The magnetization curve of a spin-(½, ½, 1) Heisenberg strip with three sites, two squares and one hexagon per cell

Each cell n ∈ ℤ has spins aₙ, bₙ and cₙ of lengths ½, ½ and 1 (ħ = 1), and

H = H₀ − h Sᶻ_total, with H₀ = Σₙ [aₙ·bₙ + aₙ·cₙ + cₙ·aₙ₊₂ + aₙ·bₙ₊₁ + bₙ·aₙ₊₁].

Bound M, the ground state's Sᶻ per cell, for h ≥ 0.

Bounds on energies, M and h are rounded outwards (lower ones down, upper ones up). Widths come from the printed bounds.

Let e(h) be the ground-state energy per cell. At h = 2.8, the translates of

K = 0.5 a₂·b₂ + 0.5 a₃·b₃ + a₂·c₂ + c₁·a₃ + a₂·b₃ + b₂·a₃ − 1.4 aᶻ₂ − 1.4 aᶻ₃ − 1.4 bᶻ₂ − 1.4 bᶻ₃ − 1.4 cᶻ₁ − 1.4 cᶻ₂

add up to H. The lowest sectors of K begin at −4.066 for total Sᶻ = 1 (30 states), −5.466 for 2 (17), −4.816 for 3 (6) and −3.85 for 4 (1). So e(2.8) ≥ −5.466.

Below, L ≤ e comes in the same way from clusters of up to ten spins, with optimized weights. These are separate certificates, which are not printed, and L(2.8) = −5.041 improves on the bound from K. A matrix-product state with ⟨H₀⟩ ≤ ε and magnetization m (both rounded safely) gives e ≤ U = ε − hm, rounded up. Reversing all spins shows that M ≥ 0 for h > 0. A ground state at h is a trial state at h′, so (h′ − h)M ≤ U(h) − L(h′), and the best h′ on each side gives the last column. A cluster certificate proves M = 2 for h > 4.733.

h | ε | m | U | L | proved M
0 | −2.2001 | 1 | −2.2001 | −2.248 | within ±1.02
0.4 | −2.2001 | 1 | −2.6001 | −2.646 | 0.88 to 1.02
0.8 | −2.2001 | 1 | −3.0001 | −3.046 | 0.940 to 1.021
1.2 | −2.2001 | 1 | −3.4001 | −3.446 | 0.960 to 1.026
1.6 | −2.2001 | 1 | −3.8001 | −3.846 | 0.970 to 1.035
2 | −2.2001 | 1 | −4.2001 | −4.246 | 0.976 to 1.050
2.4 | −2.2001 | 1 | −4.6001 | −4.647 | 0.980 to 1.074
2.8 | −2.2001 | 1 | −5.0001 | −5.041 | 0.98 to 1.15
3.2 | −1.8421 | 1.1148 | −5.4094 | −5.459 | 0.98 to 1.35
3.6 | −1.1605 | 1.3154 | −5.8959 | −5.947 | 1.09 to 1.56
4 | −0.4218 | 1.5098 | −6.461 | −6.523 | 1.28 to 1.70
4.4 | 0.4726 | 1.7225 | −7.1064 | −7.139 | 1.45 to 1.86
4.8 | 1.75 | 2 | −7.85 | −7.85 | 2

The trial energy −2.2001 − h exceeds L(0) by at most 0.0479 and L(3.2) by at most 0.0589, so 1 − 0.0479/h ≤ M ≤ 1 + 0.0589/(3.2 − h) in between. For 0.7 ≤ h ≤ 2.1, this keeps M within 0.93 to 1.06, where 1 is 1/2 of saturation. The trial state at h = 0 has, averaged over n, ⟨aᶻₙ⟩ = −0.383, ⟨bᶻₙ⟩ = 0.455, ⟨cᶻₙ⟩ = 0.928, ⟨aₙ·bₙ⟩ = −0.302, ⟨aₙ·cₙ⟩ = −0.643, ⟨cₙ·aₙ₊₂⟩ = −0.643, ⟨aₙ·bₙ₊₁⟩ = −0.307 and ⟨bₙ·aₙ₊₁⟩ = −0.307.

At h = 1.6, the rows 0 and 2.8 give (−2.248 + 3.8001)/1.6 ≤ M ≤ (−3.8001 + 5.041)/1.2. That interval depends on the cluster (a run of sites in the order a₁, b₁, c₁, a₂, …) as follows.

best of up to three clusters of each length, by the sum of both L | L(0) | L(2.8) | M(1.6) | width, as a part of saturation | time
c₁…b₃ | −2.666 | −5.466 | 0.70 to 1.39 | 35% | 0.1 s
a₁…a₃ | −2.702 | −5.069 | 0.68 to 1.06 | 19% | 0.4 s
c₁…a₄ | −2.468 | −5.059 | 0.83 to 1.05 | 11% | 0.8 s
c₁…b₄ | −2.249 | −5.051 | 0.969 to 1.043 | 3.7% | 1 s
first table (up to 10 spins) | −2.248 | −5.041 | 0.970 to 1.035 | 3.3% | 4 s

The rounded table can't prove an exactly flat plateau, but it limits how wide one can be. A state of magnetization M has ⟨H₀⟩ ≥ L + hM for every row of the first table. To be a ground state it must lie at or below every trial energy, which is possible only between the fields listed here for chosen values of M.

M | ⟨H₀⟩ ≥ | lowest h | highest h
0 | −2.248 | 0 | (−2.2001 + 2.248)/1 ≤ 0.05
1 | −2.241 | 0 | (−1.1605 + 2.241)/(1.3154 − 1) ≤ 3.43